Seven quantum particles joined as a network of 12 bonds: bounds from springs

Seven distinguishable particles of mass 1, except that number 1 has mass 4, move in the one-dimensional continuum at zero total momentum. They are bonded along 12, 14, 15, 16, 23, 24, 25, 34, 35, 45, 56, 67, and H = Σpᵢ²/2mᵢ + Σ_bonds v(r), with ħ = 1. Bound the ground-state energy E for v = ln r and v = r⁴.

Bounds are rounded outwards (lower ones down, upper ones up), and the constants in their formulas in the safe direction. Percentages come from the printed numbers.

If the kinetic energy is at least Σap², with each p conjugate to its bond, then E is at least the sum of the lowest levels e(a) of ap² + v. The naive split divides each particle's 1/2m equally among its bonds. Any springs kr²/2 on the bonds give a split that wastes nothing: if their ground state has ⟨r²⟩ = (1/2)D on a bond, then a = kD²/2 and p = Σₗ⟨rₗ·r⟩pₗ/⟨r²⟩ (optimized Hall–Post). In the tables D, a and e are rounded down in turn, and sums count each bond of a row. For k = 1 the normal modes' z = ω² solve (z − 5)(2z⁵ − 32z⁴ + 186z³ − 478z² + 521z − 185) = 0, and are 0.678, 1.55, 3.27, 4.45, 5, 6.05, so Σω = ΣD ≈ 10.68.
bonds | naive a | D | a
12, 14 | 1/32 + 1/8 = 5/32 | 0.70990 | 0.25197
15 | 1/32 + 1/10 = 21/160 | 0.65405 | 0.21389
16 | 1/32 + 1/6 = 19/96 | 0.81077 | 0.32867
23, 34 | 1/8 + 1/6 = 7/24 | 0.95610 | 0.45706
24 | 1/8 + 1/8 = 1/4 | 0.89442 | 0.39999
25, 45 | 1/8 + 1/10 = 9/40 | 0.86673 | 0.37561
35 | 1/6 + 1/10 = 4/15 | 0.93442 | 0.43657
56 | 1/10 + 1/6 = 4/15 | 1.00551 | 0.50552
67 | 1/6 + 1/2 = 2/3 | 1.31742 | 0.86779

For v = ln r, scaling gives e(a) ≥ −0.529838 + (ln a)/2. The best springs obey k ∝ 1/D, solved by iteration (0.06 s) and rounded.
bond | naive e | e at k = 1 | tuned k | D | a | e
12 (×2) | −1.4580 | −1.2191 | 0.92 | 0.7847 | 0.2832 | −1.1607
15 | −1.5452 | −1.3010 | 1 | 0.7220 | 0.2606 | −1.2023
16 | −1.3398 | −1.0862 | 0.73 | 0.9898 | 0.3575 | −1.0442
23 (×2) | −1.1460 | −0.9214 | 0.61 | 1.1880 | 0.4304 | −0.9514
24 | −1.2230 | −0.9880 | 0.69 | 1.0511 | 0.3811 | −1.0122
25 (×2) | −1.2757 | −1.0195 | 0.71 | 1.0142 | 0.3651 | −1.0337
35 | −1.1908 | −0.9443 | 0.62 | 1.1593 | 0.4166 | −0.9677
56 | −1.1908 | −0.8710 | 0.58 | 1.2525 | 0.4549 | −0.9237
67 | −0.7326 | −0.6008 | 0.32 | 2.2619 | 0.8185 | −0.6300
Summing over bonds gives E ≥ −14.9816 (naive), −12.1113 (k = 1) and −12.0717 (tuned k). Parabolas α + 7.66 kr²/2 that touch v lie above it, so envelope theory gives Σα + (1/2)Σω ≤ −15.8719 + 4.3363 × √7.66, and E ≤ −3.8704. A Gaussian with variances sD has ⟨H⟩ ≤ 1.0841/s + 6 ln s − 7.2265, so E ≤ −11.4925 at s = 0.181. Write it as exp(−ρ²/4s). Any function of this hyperradius ρ sees at most −0.72274∇² + 12 ln ρ − 16.922 in 6 dimensions, the operator that reproduces those terms, so E ≤ −11.6472.
Thus −12.0717 ≤ E ≤ −11.6472. Relative to ⟨T⟩ = 6, the three splits fall short by 56%, 7.7% and 7.1%, and the envelope misses by 130%. Tuning the springs closes 9% of the gap left at k = 1.

For v = r⁴, scaling gives e(a) ≥ 1.06036 a^(2/3). The best springs obey k ∝ D, solved by iteration (0.06 s) and rounded.
bond | naive e | e at k = 1 | tuned k | D | a | e
12 (×2) | 0.3076 | 0.42301 | 0.64 | 0.85501 | 0.23393 | 0.40257
15 | 0.2738 | 0.37923 | 0.59 | 0.79068 | 0.18442 | 0.34355
16 | 0.3601 | 0.50500 | 0.7 | 0.93946 | 0.30890 | 0.48454
23 (×2) | 0.4663 | 0.62917 | 0.81 | 1.07798 | 0.47062 | 0.64155
24 | 0.4208 | 0.57564 | 0.78 | 1.03005 | 0.41379 | 0.58880
25 (×2) | 0.3922 | 0.55200 | 0.76 | 1.00335 | 0.38255 | 0.55878
35 | 0.4393 | 0.61022 | 0.79 | 1.05802 | 0.44216 | 0.61542
56 | 0.4393 | 0.67289 | 0.85 | 1.13125 | 0.54388 | 0.70651
67 | 0.8092 | 0.96470 | 1 | 1.32987 | 0.88427 | 0.97688
Summing over bonds gives E ≥ 5.0747 (naive), 6.91604 (k = 1) and 6.92150 (tuned k). Parabolas α + 1.92 kr²/2 that touch v lie below it, so envelope theory gives Σα + (1/2)Σω ≥ −1.6312 + 4.7103 × √1.92, and E ≥ 4.8955. A Gaussian with variances sD has ⟨H⟩ ≤ 1.1776/s + 37.609 s², so E ≤ 7.0610 at s = 0.25. Functions of its hyperradius see at most −0.78507∇² + 0.78353 ρ⁴ in 6 dimensions, so E ≤ 7.0046.
Thus 6.92150 ≤ E ≤ 7.0046. Relative to the best upper bound, the three splits fall short by 28%, 1.3% and 1.2%, and the envelope misses by 30%. Tuning the springs closes 6% of the gap left at k = 1.